From DQG towards DQG+T1+T2, one inequality at a time: nitrous acid (HONO) with O1–H at 2 Å, (6e, 6o)

The model geometry is planar Cs, with these bond lengths in Å: N–O1 1.34; N–O2 1.18; O1–H 0.98. Angles: O2–N–O1 114°, H–O1–N 106°. Dihedral: H–O1–N–O2 0°. From there O1–H is set to 2 Å, the pieces moving rigidly. H is the Coulomb Hamiltonian of 6 electrons in the 6 natural orbitals of a ¹A′ CASSCF/def2-SVP solution, with 9 inner orbitals (8 a′, 1 a″) kept full. This finite model is defined by its integrals in double precision, and its lower bounds say nothing about the continuum.

Orbitals (Cs labels; main atomic weights):
1 (a′): σ(N–O2); O2 2p 54%, N 2p 37%
2 (a″): π(N–O2); O2 2p 61%, N 2p 36%
3 (a′): σ(O1–H); O1 2p 54%, H 1s 43%
4 (a′): σ*(O1–H); H 1s 55%, O1 2p 40%
5 (a″): π*(N–O2); N 2p 54%, O2 2p 38%
6 (a′): σ*(N–O2); N 2p 33%, O2 2p 31%, N 2s 16%

The determinant Φ with occupations |222000⟩ lies at −204.2427 hartree. E is H's lowest singlet eigenvalue, in millihartree (mEh) from there, and −E will be called the correlation energy. Starting from the DQG lower bound, how much does each short violated inequality of type T1 or T2 buy?

Energy bounds are rounded outwards (lower ones down, upper ones up). The gaps and percentages that follow come from the printed numbers.

⟨H⟩ is linear in the one- and two-electron density matrices (the moments), so its minimum under conditions that every state obeys is a lower bound, here certified in interval arithmetic. The minimizing moments are called the optimum. With annihilators a, occupations n = a†a and their total N, ⟨B†B⟩ ≥ 0 for any linear combination B of monomials aa (D), a†a† (Q) or a†a (G). For aaa (T1) or a†aa (T2), the three-electron terms cancel in ⟨B†B + BB†⟩ ≥ 0. The moments are spin-invariant, and obey the sum rules ⟨X(N − 6)⟩ = ⟨XS_z⟩ = 0 for X = 1 or a†a.

Full CI (95 ¹A′ functions) gives a state Ψ with the leading weights |222000⟩ 0.753, |220200⟩ 0.196, |202020⟩ 0.025, |112011⟩ 0.010, |200220⟩ 0.0068, |022002⟩ 0.0037 and occupations 1.976, 1.921, 1.585, 0.415, 0.079, 0.024. Ψ proves E ≤ −204.837 and is numerically exact, so a lower bound's gap to that is its own slack. DQG gives E ≥ −208.97, a gap of 2.0% of the correlation energy, and DQG+T1+T2 gives E ≥ −205.045 (0.10%, in 0.6 s). Each step below finds a few monomials that expose a violation in the last optimum, imposes the condition on all their combinations (a small block of its matrix), and minimizes again. Progress is given as a share of the way from DQG to DQG+T1+T2. Moments are uncertified, and those of the DQG optimum include the occupations 1.974, 1.914, 1.584, 0.416, 0.086, 0.026.

Step 1. The optimum violates T2 on orbitals 2 [π(N–O2)], 3 [σ(O1–H)], 4 [σ*(O1–H)] and 5 [π*(N–O2)]. Take B₁ = a†₂↓a₅↑a₃↑ and B₂ = a†₃↓a₄↑a₃↑ (braces are anticommutators).
rounded mean of | Ψ | DQG
{B₁†, B₁} = (1−n₂↓)n₃↑n₅↑ + n₂↓(1−n₃↑)(1−n₅↑) = n₂↓ − n₂↓n₃↑ − n₂↓n₅↑ + n₃↑n₅↑ | 0.2234 | 0.2175
{B₂†, B₂} = n₃↑(1−n₃↓)n₄↑ + (1−n₃↑)n₃↓(1−n₄↑) | 0.0002 | 0.0005
{B₁†, B₂} = −[n₃↑ + (1−n₃↑)]a†₃↓a†₅↑a₄↑a₂↓ = −a†₃↓a†₅↑a₄↑a₂↓ | −0.0033 | −0.0275
In the last column the cross term's size exceeds the Cauchy–Schwarz limit √(0.2175×0.0005) = 0.0104. For B = B₁ + 6B₂, ⟨B†B + BB†⟩ = 0.2175 + 36×0.0005 − 12×0.0275 = −0.0945, against 0.1910 in Ψ. Then E ≥ −208.84, up by 0.13, and 3.3% of the way.

Step 2. The optimum violates T2 on orbitals 2 [π(N–O2)], 3 [σ(O1–H)], 4 [σ*(O1–H)] and 5 [π*(N–O2)]. Take B₁ = a†₂↓a₃↓a₃↑ and B₂ = a†₅↓a₄↓a₃↑.
rounded mean of | Ψ | after step 1
{B₁†, B₁} = (1−n₂↓)n₃↑n₃↓ + n₂↓(1−n₃↑)(1−n₃↓) = n₂↓ − n₂↓n₃↑ − n₂↓n₃↓ + n₃↑n₃↓ | 0.2295 | 0.2223
{B₂†, B₂} = n₃↑n₄↓(1−n₅↓) + (1−n₃↑)(1−n₄↓)n₅↓ | 0.0005 | −0.0005
{B₁†, B₂} = [n₃↑ + (1−n₃↑)]a†₃↓a†₅↓a₄↓a₂↓ = a†₃↓a†₅↓a₄↓a₂↓ | 0.0074 | 0.0199
The last column's −0.0005 for B₂ is already impossible, and the cross term makes it worse. For B = B₁ − 7B₂, ⟨B†B + BB†⟩ = 0.2223 − 49×0.0005 − 14×0.0199 = −0.0808, against 0.1504 in Ψ. Then E ≥ −208.81, up by 0.03, and 4.1% of the way.

Step 3. The optimum violates T2 on orbitals 2 [π(N–O2)], 3 [σ(O1–H)], 4 [σ*(O1–H)] and 5 [π*(N–O2)]. Take B₁ = a†₄↓a₅↑a₃↓ and B₂ = a†₄↓a₄↑a₂↓.
rounded mean of | Ψ | after step 2
{B₁†, B₁} = n₃↓(1−n₄↓)n₅↑ + (1−n₃↓)n₄↓(1−n₅↑) = n₄↓ − n₃↓n₄↓ + n₃↓n₅↑ − n₄↓n₅↑ | 0.2295 | 0.2212
{B₂†, B₂} = n₂↓n₄↑(1−n₄↓) + (1−n₂↓)(1−n₄↑)n₄↓ | 0.0003 | −0.0005
{B₁†, B₂} = [(1−n₄↓) + n₄↓]a†₃↓a†₅↑a₄↑a₂↓ = a†₃↓a†₅↑a₄↑a₂↓ | 0.0033 | 0.0188
The last column's −0.0005 for B₂ is already impossible, and the cross term makes it worse. For B = B₁ − 7B₂, ⟨B†B + BB†⟩ = 0.2212 − 49×0.0005 − 14×0.0188 = −0.0665, against 0.1980 in Ψ. Then E ≥ −208.75, up by 0.06, and 5.6% of the way.

Step 4. The optimum violates T1 on orbitals 1 [σ(N–O2)], 2 [π(N–O2)], 5 [π*(N–O2)] and 6 [σ*(N–O2)]. Take B₁ = a₆↑a₅↑a₁↓ and B₂ = a₅↓a₅↑a₂↑.
rounded mean of | Ψ | after step 3
{B₁†, B₁} = n₁↓n₅↑n₆↑ + (1−n₁↓)(1−n₅↑)(1−n₆↑) = 1 − n₁↓ − n₅↑ − n₆↑ + n₁↓n₅↑ + n₁↓n₆↑ + n₅↑n₆↑ | 0.0039 | 0.0040
{B₂†, B₂} = n₂↑n₅↑n₅↓ + (1−n₂↑)(1−n₅↑)(1−n₅↓) | 0.0004 | −0.0004
{B₁†, B₂} = [n₅↑ + (1−n₅↑)]a†₁↓a†₆↑a₅↓a₂↑ = a†₁↓a†₆↑a₅↓a₂↑ | 0.0012 | 0.0022
The last column's −0.0004 for B₂ is already impossible, and the cross term makes it worse. For B = B₁ − 2B₂, ⟨B†B + BB†⟩ = 0.0040 − 4×0.0004 − 4×0.0022 = −0.0064, against 0.0007 in Ψ. Then E ≥ −208.69, up by 0.06, and 7.1% of the way.

Step 5. The optimum violates T1 on orbitals 2 [π(N–O2)], 5 [π*(N–O2)] and 6 [σ*(N–O2)]. Take B₁ = a₆↑a₅↑a₂↓ and B₂ = a₆↓a₅↑a₂↑.
rounded mean of | Ψ | after step 4
{B₁†, B₁} = n₂↓n₅↑n₆↑ + (1−n₂↓)(1−n₅↑)(1−n₆↑) = 1 − n₂↓ − n₅↑ − n₆↑ + n₂↓n₅↑ + n₂↓n₆↑ + n₅↑n₆↑ | 0.0041 | 0.0021
{B₂†, B₂} = n₂↑n₅↑n₆↓ + (1−n₂↑)(1−n₅↑)(1−n₆↓) | 0.0009 | 0.0002
{B₁†, B₂} = [n₅↑ + (1−n₅↑)]a†₂↓a†₆↑a₆↓a₂↑ = a†₂↓a†₆↑a₆↓a₂↑ | 0.0018 | 0.0025
In the last column the cross term's size exceeds the Cauchy–Schwarz limit √(0.0021×0.0002) = 0.0006. For B = B₁ − B₂, ⟨B†B + BB†⟩ = 0.0021 + 0.0002 − 2×0.0025 = −0.0027, against 0.0014 in Ψ. Then E ≥ −208.62, up by 0.07, and 8.9% of the way.

Step 6. The optimum violates T2 on orbitals 2 [π(N–O2)], 3 [σ(O1–H)], 5 [π*(N–O2)] and 6 [σ*(N–O2)]. Take B₁ = a†₆↓a₅↑a₂↑ and B₂ = a†₃↓a₅↑a₂↑.
rounded mean of | Ψ | after step 5
{B₁†, B₁} = n₂↑n₅↑(1−n₆↓) + (1−n₂↑)(1−n₅↑)n₆↓ = n₆↓ + n₂↑n₅↑ − n₂↑n₆↓ − n₅↑n₆↓ | 0.0004 | 0.0008
{B₂†, B₂} = n₂↑(1−n₃↓)n₅↑ + (1−n₂↑)n₃↓(1−n₅↑) | 0.0006 | −0.0001
{B₁†, B₂} = −[n₂↑n₅↑ − (1−n₂↑)(1−n₅↑)]a†₃↓a₆↓ = (1 − n₂↑ − n₅↑)a†₃↓a₆↓ | 0.0000 | −0.0014
The last column's −0.0001 for B₂ is already impossible, and the cross term makes it worse. For B = B₁ + B₂, ⟨B†B + BB†⟩ = 0.0008 − 0.0001 − 2×0.0014 = −0.0021, against 0.0010 in Ψ. Then E ≥ −208.62, with no visible gain.

Step 7. The optimum violates T2 on orbitals 1 [σ(N–O2)], 2 [π(N–O2)], 4 [σ*(O1–H)] and 5 [π*(N–O2)]. Take B₁ = a†₁↓a₅↑a₂↑ and B₂ = a†₄↓a₅↑a₂↑.
rounded mean of | Ψ | after step 6
{B₁†, B₁} = (1−n₁↓)n₂↑n₅↑ + n₁↓(1−n₂↑)(1−n₅↑) = n₁↓ − n₁↓n₂↑ − n₁↓n₅↑ + n₂↑n₅↑ | 0.0004 | 0.0006
{B₂†, B₂} = n₂↑(1−n₄↓)n₅↑ + (1−n₂↑)n₄↓(1−n₅↑) | 0.0006 | −0.0002
{B₁†, B₂} = −[n₂↑n₅↑ − (1−n₂↑)(1−n₅↑)]a†₄↓a₁↓ = (1 − n₂↑ − n₅↑)a†₄↓a₁↓ | 0.0000 | −0.0013
The last column's −0.0002 for B₂ is already impossible, and the cross term makes it worse. For B = B₁ + B₂, ⟨B†B + BB†⟩ = 0.0006 − 0.0002 − 2×0.0013 = −0.0022, against 0.0010 in Ψ. Then E ≥ −208.59, up by 0.03, and 9.7% of the way.

Step 8. The optimum violates T2 on orbitals 2 [π(N–O2)], 3 [σ(O1–H)], 4 [σ*(O1–H)] and 5 [π*(N–O2)]. Take B₁ = a†₄↓a₃↑a₂↑, B₂ = a†₃↓a₄↑a₂↑ and B₃ = a†₃↓a₅↑a₃↑.
rounded mean of | Ψ | after step 7
{B₁†, B₁} = n₂↑n₃↑(1−n₄↓) + (1−n₂↑)(1−n₃↑)n₄↓ = n₄↓ + n₂↑n₃↑ − n₂↑n₄↓ − n₃↑n₄↓ | 0.7697 | 0.7897
{B₂†, B₂} = n₂↑(1−n₃↓)n₄↑ + (1−n₂↑)n₃↓(1−n₄↑) | 0.2295 | 0.2073
{B₃†, B₃} = n₃↑(1−n₃↓)n₅↑ + (1−n₃↑)n₃↓(1−n₅↑) | 0.0005 | 0.0012
{B₁†, B₂} = −[n₂↑ + (1−n₂↑)]a†₃↑a†₃↓a₄↓a₄↑ = −a†₃↑a†₃↓a₄↓a₄↑ | 0.4048 | 0.4037
{B₁†, B₃} = −[n₃↑ + (1−n₃↑)]a†₂↑a†₃↓a₅↑a₄↓ = −a†₂↑a†₃↓a₅↑a₄↓ | 0.0113 | 0.0270
{B₂†, B₃} = [(1−n₃↓) + n₃↓]a†₂↑a†₄↑a₅↑a₃↑ = a†₂↑a†₄↑a₅↑a₃↑ | 0.0074 | 0.0175
For B = B₁ − 2B₂ + 2B₃, the last column gives ⟨B†B + BB†⟩ = 0.7897 + 4×0.2073 + 4×0.0012 − 4×0.4037 + 4×0.0270 − 8×0.0175 = −0.0231, against 0.0565 in Ψ. Then E ≥ −208.57, up by 0.02, and 10% of the way.

Some later steps, taken in the same way:
step | type | the block's lowest eigenvalue | E ≥ | of the way | gap over −E
10 | T2 | −0.00077 | −208.52 | 11% | 1.8%
15 | T1 | −0.0010 | −208.17 | 20% | 1.6%
20 | T1 | −0.00069 | −208.13 | 21% | 1.6%
30 | T1 | −0.00052 | −208.00 | 25% | 1.5%
40 | T1 | −0.00041 | −207.88 | 28% | 1.5%

At step 10, withdrawing the block of step 1, 2, 3, 4, 5, 6, 7 or 8 would cost 0.03, under 0.01, under 0.01, 0.10, 0.07, 0.03, 0.03 or 0.03 mEh. After step 40, the whole matrices still have an eigenvalue of −0.0024 in T1 and −0.0032 in T2.